Spectral gap of a quantum graph with 14 vertices and 21 wires

The wires are DL, EM, GH, KL of length 1; AB, BC, DF, EG, FI, FJ, GJ, HJ of length 2; AD, AG, AL, BE, CF, CI, HN, IK, JK of length 3. The Hamiltonian is −d²/dx², with ψ continuous and outgoing slopes that add up to zero at each vertex, so λ₁ = 0. Bound the gap λ₂. How far does it fall when a wire is cut at its midpoint?

Bounds are rounded outwards (lower ones down, upper ones up). Percentages and ratios come from the printed bounds.

Cutting EM or HN disconnects the graph, so rearrangement compares it only with an interval of the same length 47 (Nicaise): λ₂ ≥ π²/2209 ≥ 0.00446.

From above, take ψ linear on each wire, with A = −1, B = −1, C = −4, D = −3, E = 4, F = −3, G = 5, H = 6, I = −5, J = 2, K = −3, L = −3, M = 4, N = 11.

wire | ℓ | ∫ψ′² | ∫ψ | ∫ψ²
AB | 2 | 0 | −2 | 2
AD | 3 | 4/3 | −6 | 13
AG | 3 | 12 | 6 | 21
AL | 3 | 4/3 | −6 | 13
BC | 2 | 9/2 | −5 | 14
BE | 3 | 25/3 | 9/2 | 13
CF | 3 | 1/3 | −21/2 | 37
CI | 3 | 1/3 | −27/2 | 61
DF | 2 | 0 | −6 | 18
DL | 1 | 0 | −3 | 9
EG | 2 | 1/2 | 9 | 122/3
EM | 1 | 0 | 4 | 16
FI | 2 | 2 | −8 | 98/3
FJ | 2 | 25/2 | −1 | 14/3
GH | 1 | 1 | 11/2 | 91/3
GJ | 2 | 9/2 | 7 | 26
HJ | 2 | 8 | 8 | 104/3
HN | 3 | 25/3 | 51/2 | 223
IK | 3 | 4/3 | −12 | 49
JK | 3 | 25/3 | −3/2 | 7
KL | 1 | 0 | −3 | 9
all | 47 | 224/3 | −8 | 674

With its mean removed, λ₂ ≤ (224/3)/(674 − (−8)²/47) = 5264/47421 ≤ 0.1111.

On all such functions, ∫ψ′² − 0.108∫ψ² has the diagonal (1.104, 1.081, 0.8787, 1.617, 1.617, 1.509, 2.045, 1.617, 0.8787, 1.509, 1.415, 2.153, 0.964, 0.2253) and the off-diagonals −1.018 for ℓ = 1, −0.536 for ℓ = 2 and −0.3873 for ℓ = 3. Of its pivots 1.10, 0.821, 0.529, 1.41, 1.30, 0.899, 1.31, 0.827, −0.748, 1.83, 1.56, 1.63, 0.183, 0.0090, one is negative, so these functions' gap exceeds 0.108. The rest of a general ψ vanishes at the vertices, adds its energy without a cross term, and costs at least π²/9. By Cauchy–Schwarz, 1/λ₂ ≤ 1/0.108 + 9/π², so λ₂ ≥ 0.09831. Dividing the wires into equal elements, the same two arguments give:

length | nodes | lower | upper | width/upper | time
1 | 40 | 0.1031 | 0.1043 | 1.2% | 2 ms
1/2 | 87 | 0.10327 | 0.10355 | 0.27% | 7 ms
1/4 | 181 | 0.103313 | 0.103382 | 0.067% | 30 ms
1/8 | 369 | 0.103322 | 0.103340 | 0.017% | 0.1 s

On a wire of length ℓ, a solution of energy k² is fixed by its end values, which allows an exact count. The number of levels below k² is Σ⌊kℓ/π⌋ plus the number of negative Gaussian pivots of the vertex matrix with diagonal Σ cot kℓ and off-diagonals −1/sin kℓ.

Here every kℓ is below π, so only the pivots count.

k | pivots, A to N | count
0.32144 | 3.42, 2.55, 1.63, 4.37, 4.01, 2.75, 3.99, 2.52, −2.74, 5.38, 4.80, 5.00, 0.565, 4.3×10⁻⁵ | 1
0.32145 | 3.42, 2.55, 1.63, 4.37, 4.01, 2.75, 3.99, 2.52, −2.74, 5.38, 4.80, 5.00, 0.565, −7.5×10⁻⁵ | 2

The count alone gives 0.1033236 ≤ λ₂ ≤ 0.1033302, and its lower bound is 23 times the first one.

A cut only removes a constraint, so it cannot raise λ₂. The same count is repeated for each wire that lies on a loop.

cut | trial ψ at its vertices | new λ₂ ≥ | new λ₂ ≤ | change of midpoint
AG | −1, 5 | 0.073881 | 0.073882 | −28%
BE | −1, 4 | 0.068453 | 0.068454 | −34%
FJ | −3, 2 | 0.066744 | 0.066745 | −35%
JK | 2, −3 | 0.079221 | 0.079223 | −23%
HJ | 6, 2 | 0.078372 | 0.078374 | −24%
BC | −1, −4 | 0.066874 | 0.066875 | −35%
GJ | 5, 2 | 0.092566 | 0.092567 | −10%
AD | −1, −3 | 0.097094 | 0.097096 | −6.0%
AL | −1, −3 | 0.097320 | 0.097321 | −5.8%
FI | −3, −5 | 0.095212 | 0.095213 | −7.9%
IK | −5, −3 | 0.093288 | 0.093289 | −9.7%
CF | −4, −3 | 0.10088 | 0.10089 | −2.4%
CI | −4, −5 | 0.10114 | 0.10115 | −2.1%
EG | 4, 5 | 0.061365 | 0.061366 | −41%
GH | 5, 6 | 0.071439 | 0.071440 | −31%
AB | −1, −1 | 0.092653 | 0.092655 | −10%
DF | −3, −3 | 0.10330 | 0.10331 | −0.02%
DL | −3, −3 | 0.10319 | 0.10320 | −0.13%
KL | −3, −3 | 0.10225 | 0.10226 | −1.0%

Among these, the largest fall is 41%, for EG.